Bosons with attraction between neighbours on the four-dimensional hypercubic lattice at filling 1

Each site of the infinite four-dimensional hypercubic lattice holds any number of bosons, n = b†b. A site has 8 neighbours.
H = −Σ_⟨ij⟩ K_ij − ½ Σ_⟨ij⟩ n_i n_j + Σ u_i, with K_ij = b_i†b_j + h.c. and u = 15n(n − 1).
Bound e, the lowest energy per site at mean density ⟨n⟩ = 1.

Bounds and percentage ranges are rounded outwards (lower ends down, upper ends up). Gaps and other percentages come from the printed numbers.

Anderson's bound writes H as a sum of overlapping cluster Hamiltonians h, each at least its lowest level. Single bonds need no chemical potential here. Each h conserves N = Σ n, so small N can be diagonalized (levels at or near the minimum are rounded down, to certified floors). For the tail of large N, h is bounded by a sum of one-site floors, since ±K_ij ≤ n_i + n_j, and 2n_i n_j ≤ n_i² + n_j².
A bond has h = −K₁₂ − ½n₁n₂ + (1/8)(u₁ + u₂). On |1, 1⟩, |2, 0⟩ (symmetrized) it is [−1/2, −2; −2, 15/4]. For N = 0…2 the lowest levels are 0, −1, −1.2932. For whole n the floor is 1.625n² − 2.875n ≥ 2n − 3.25 on each end, so h ≥ 2N − 6.5, which is at least −0.5 from N = 3 on. So e ≥ 4 × (−1.2932) ≥ −5.173.

For the star of bonds around a site, let h be 0.6u − 4.63n at the centre, plus the mean of 0.4u − 0.75n − 4K − 2n n_centre over its 8 neighbours. For N = 0…12 the lowest levels are 0, −5.035, −5.926, −6.673, −7.306, −7.836, −8.263, −8.58, −8.767, −8.7772, −8.461, −7.929, −7.225, and none is below −6.371 from there to N = 18. For whole n the floor is 8n² − 17.63n ≥ 1.8n − 11.43 on the centre and 0.625n² − 1.34375n ≥ 1.8n − 3.80625 on each of 8 tips, so h ≥ 1.8N − 41.88, which is at least −7.68 from N = 19 on. The stars add up to H with u replaced by u − 5.38n, so e ≥ 5.38 − 8.7772 ≥ −3.398.

Trial states bound e from above. The best Gutzwiller product of one-site states that was found has probabilities P(0), P(1), … ≈ 0.103, 0.796, 0.099, 0.002, <0.001, … with |⟨b⟩| = 0.71. From its unrounded amplitudes, on-site energy 3.145, neighbours' interaction −2 and hopping −4.003 give e ≤ −2.858. Products of clusters of 2 sites, holding 1/8 of the bonds, give −2.876. Those of 4 sites, holding 1/4 of the bonds, give −2.894.

In the table, a cluster's bonds first have equal weights within a class, each with its share of its ends. Then each u, n, K_ij and n_i n_j gets its own weight. The chemical potential is optimized for every entry. Sectors up to the listed N are certified one by one, on symmetric states, which hold the lowest level by Perron–Frobenius. Gaps from the reweighted bounds to −2.894 are relative to T = 3.98, the size of the hopping energy in the cluster product.
clusters | sites | N ≤ | states in the largest sector | e ≥ (equal) | e ≥ (reweighted) | gap | seconds
bonds | 2 | 24 | 13 | −5.173 | −5.173 | 57% | 0.09
4-rings | 4 | 8 | 29 | −4.181 | −4.181 | 32% | 0.05
stars | 9 | 19 | 1665 | −3.437 | −3.398 | 13% | 1

Once averaged over the lattice's symmetries, a state has the same ⟨n⟩, ⟨u⟩ and ⟨K⟩ throughout each class, and reweighting exploits that. The optimum of the equally weighted stars has these uncertified averages:
part | averages | its best share of the class's u or K
α: 1 site of degree 8 | ⟨n⟩ = 1.00, ⟨u⟩ = 2.80 | 0.60
β: 8 sites of degree 1 | ⟨n⟩ = 1.00, ⟨u⟩ = 2.01 | 0.40
8 bonds α–β | ⟨K⟩ = 0.97 | 1.00
After reweighting, ⟨u⟩ = 2.55 on sites and ⟨K⟩ = 1.00 on bonds. Leaving the weights of n or of u unoptimized gives −3.406 or −3.437. With all weights free, also making equivalent sites agree on every P(n) up to n = 4 adds nothing visible. At the reweighted optimum (−3.398) the 9-site cluster has N = 9, and P(n) ≈ 0.084, 0.833, 0.082, 0.001, <0.001, … on a site of degree 8, against 0.101, 0.800, 0.097, 0.002, <0.001, … in the cluster product. Thus −3.398 ≤ e ≤ −2.894, and the Gutzwiller bound is too high by 0.90% to 14% of T.

With the hopping scaled by s, using reweighted stars:
s | e ≥ | Gutzwiller e ≤ | its largest |⟨b⟩|
1/4 | −2.040 | −2.000 | 0
1/2 | −2.203 | −2.000 | 0
3/4 | −2.606 | −2.100 | 0.47
5/4 | −4.556 | −4.012 | 0.80
3/2 | −5.944 | −5.381 | 0.85
2 | −9.089 | −8.473 | 0.90
As e is concave in s, the true hopping energy at s = 1 is at least (−5.944 + 2.894)/0.5 = −6.1 and at most (−2.894 + 2.203)/0.5 = −1.382.